Lehmann's bounds on four ³Σ⁺ levels of He₄H₂⁸⁺ (line, R = 1.25 bohr)

Two electrons move in the continuum around fixed nuclei: He(1), He(2), He(3), He(4), H(1) and H(2) lie on a line in that order, with spacing R, where R = 1.25. In atomic units Ĥ = h₁ + h₂ + 1/r₁₂, with h = −∇²/2 − 2/r_He(1) − 2/r_He(2) − 2/r_He(3) − 2/r_He(4) − 1/r_H(1) − 1/r_H(2). Energies omit the nuclear repulsion, 1/1.25 + 2/1.25 + 3·4/1.25 + 2·2/2.5 + 2·4/2.5 + 2·2/3.75 + 4/3.75 + 2·2/5 + 2/6.25 ≈ 20.053. The point group is C∞v, of whose rotations about the z axis only multiples of 45° are used to sort the states. In the sector ³Σ⁺ (totally symmetric), the levels are E₀ ≤ E₁ ≤ …, with each multiplet counted once. Enclose the lowest few together.

Energy bounds are rounded outwards (lower ones and ρ down, upper ones up), and certified gaps are rounded up. Heights above E₀ and their percentages come from the printed bounds.

The states of h below −2.28 are counted by the eigenvalues above 1 of its Birman–Schwinger kernel. Expanding that in 1710 Sturmians, with a bound on the rest, shows that eigenvalue number 25 is at most 0.998, so there are only 24: 10×σ + 5×π + 2×δ. Gaussian orbitals |i⟩ approximate those, and 2×σ + π more allow for correlation. Bounds on their residuals prove h ≥ Σ eᵢ|i⟩⟨i| − 2.28(1 − P), where P projects on all 28. These are the main ones used below, with their radius about the centre of charge, their mean inverse distance from each kind of centre (which shows where they sit) and their e:

orbital | √⟨r²⟩ | ⟨1/r_He(1)⟩ | ⟨1/r_He(2)⟩ | ⟨1/r_He(3)⟩ | ⟨1/r_He(4)⟩ | ⟨1/r_H(1)⟩ | ⟨1/r_H(2)⟩ | e
1σ | 1.08 | 0.52 | 1.21 | 1.65 | 0.82 | 0.39 | 0.26 | −6.955
2σ | 1.57 | 0.73 | 1.31 | 0.87 | 1.10 | 0.46 | 0.27 | −6.272
3σ | 1.73 | 0.80 | 0.71 | 1.07 | 1.27 | 0.59 | 0.32 | −5.519
4σ | 2.30 | 1.55 | 1.11 | 0.75 | 0.50 | 0.36 | 0.23 | −4.731
5σ | 2.6 | 0.28 | 0.37 | 0.52 | 0.83 | 1.30 | 0.80 | −3.889
6σ | 2.0 | 0.39 | 0.59 | 0.73 | 0.52 | 0.35 | 0.25 | −3.436

Without repulsion a configuration has its bare energy, the sum of its e. A state with an electron outside P is only known to lie above −6.955 − 2.28 = −9.235, a ceiling on every bound from these orbitals. Bazley's projection restores part of the repulsion: by Cauchy–Schwarz, 1/r₁₂ is at least the operator that is (Q r₁₂ Q)⁻¹ on a set Q of configurations and 0 elsewhere, so that replacement lowers every level.

Alone in Q, a configuration is lifted by 1/⟨r₁₂⟩, which is less than its true ⟨1/r₁₂⟩, while the others stay at their bare energies. The lowest few are:

sector | configuration | bare | ⟨r₁₂⟩ | bare + 1/⟨r₁₂⟩ | ⟨1/r₁₂⟩
³Σ⁺ | 1σ 2σ | −6.955 − 6.272 = −13.227 | 2.022 | −12.73 | 0.575
³Σ⁺ | 1σ 3σ | −6.955 − 5.519 = −12.474 | 1.894 | −11.95 | 0.612
³Σ⁺ | 2σ 3σ | −6.272 − 5.519 = −11.791 | 2.538 | −11.40 | 0.514
³Σ⁺ | 1σ 4σ | −6.955 − 4.731 = −11.686 | 2.088 | −11.21 | 0.586
³Σ⁺ | 2σ 4σ | −6.272 − 4.731 = −11.003 | 2.273 | −10.56 | 0.562
³Σ⁺ | 1σ 5σ | −6.955 − 3.889 = −10.844 | 2.892 | −10.50 | 0.428
³Σ⁺ | 1σ 6σ | −6.955 − 3.436 = −10.391 | 2.079 | −9.91 | 0.555

That projection supplies a ρ ≤ Eₙ. Take the lowest n Ritz functions ψ of K correlated Gaussians, with upper bounds λ and residuals r = (Ĥ − λ)ψ. If their matrix of (Ĥ − x)(Ĥ − ρ) has k negative eigenvalues, then at least k levels lie between x and ρ, so Eₙ₋ₖ > x. That is Lehmann's bound. Even with half its kinetic energy, h is certified to stay above −10.9. So with T the electrons' kinetic energy and any s > 0, Ĥ + c ≥ (T + s)/2 for c = 21.8 + s/2. Dividing the product by Ĥ + c gives a weighted bound, in which (ρ + c)μ takes the place of ‖r‖² when x is near λ, for a certified μ ≥ 2⟨r|(T + s)⁻¹|r⟩. For comparison, "one by one" estimates the gap from applying that to single functions from the top down, each taking as its ρ the better of the result for the level above and Bazley's bound on it.

³Σ⁺ has 12·11/2 (σ⊗σ) + 6·5/2 (π⊗π) + 2·1/2 (δ⊗δ) = 82 configurations. With Q made from the lowest orbitals:

orbitals | size of Q | E₀ ≥ | E₁ ≥ | E₂ ≥ | E₃ ≥ | E₄ ≥
2 | 1 | −12.733 | −12.474 | −11.791 | −11.686 | −11.003
3 | 3 | −12.707 | −11.946 | −11.686 | −11.354 | −11.003
4 | 6 | −12.697 | −11.929 | −11.333 | −11.161 | −10.844
7 | 10 | −12.696 | −11.919 | −11.325 | −11.155 | −10.517
12 | 18 | −12.694 | −11.917 | −11.324 | −11.154 | −10.516
18 | 34 | −12.692 | −11.911 | −11.317 | −11.149 | −10.507
24 | 56 | −12.690 | −11.908 | −11.313 | −11.138 | −10.499
25 | 66 | −12.689 | −11.906 | −11.309 | −11.133 | −10.495
28 | 82 | −12.688 | −11.905 | −11.308 | −11.131 | −10.493

Take n = 4, ρ = −10.493, s = 5 and c = 24.3. In brackets is each Ritz value's gap to its weighted lower bound, with both rounded outwards:

K | λ₀ | λ₁ | λ₂ | λ₃ | seconds
8 | −12.339 (no bound) | −11.422 (no bound) | −10.696 (no bound) | −10.400 (no bound) | 0.4
16 | −12.505 (4.459) | −11.673 (3.607) | −11.052 (2.903) | −10.824 (2.914) | 0.8
32 | −12.577 (1.045) | −11.771 (1.204) | −11.163 (1.685) | −10.951 (1.671) | 1.7
64 | −12.604 (0.112) | −11.811 (0.259) | −11.208 (0.660) | −11.010 (0.722) | 4.6
128 | −12.610 (0.022) | −11.821 (0.050) | −11.220 (0.111) | −11.026 (0.190) | 18
256 | −12.6121 (0.0030) | −11.8229 (0.0066) | −11.222 (0.018) | −11.029 (0.029) | 68

At K = 256, the certified gaps compare with the estimates from the matrix's diagonal alone:

level | ‖r‖²/(ρ − λ) | unweighted gap | μ(ρ + c)/(ρ − λ) | weighted gap | one by one
E₀ | 1.02/2.1191 ≈ 0.48 | 0.67 | 0.000440·13.807/2.1191 ≈ 0.0029 | 0.0030 | 0.0071
E₁ | 0.993/1.3299 ≈ 0.75 | 1.3 | 0.000623·13.807/1.3299 ≈ 0.0065 | 0.0066 | 0.015
E₂ | 1.25/0.729 ≈ 1.7 | 1.7 | 0.000893·13.807/0.729 ≈ 0.017 | 0.018 | 0.072
E₃ | 1.18/0.536 ≈ 2.2 | 1.6 | 0.00109·13.807/0.536 ≈ 0.028 | 0.029 | 0.028

Unweighted, λ − ‖r‖²/(ρ − λ) is lower for the top function (about −13.23) than for the first (−13.09), and counting down from ρ gives the lowest bound to E₀.

level | leading configurations (uncertified) | best enclosure | height above E₀
E₀ | 1σ 2σ 98% | [−12.6151, −12.6121] | —
E₁ | 1σ 3σ 97% | [−11.8295, −11.8229] | [0.7826, 0.7922] (±0.61%)
E₂ | 2σ 3σ 92% | [−11.240, −11.222] | [1.3721, 1.3931] (±0.76%)
E₃ | 1σ 4σ 91% | [−11.058, −11.029] | [1.5541, 1.5861] (±1.0%)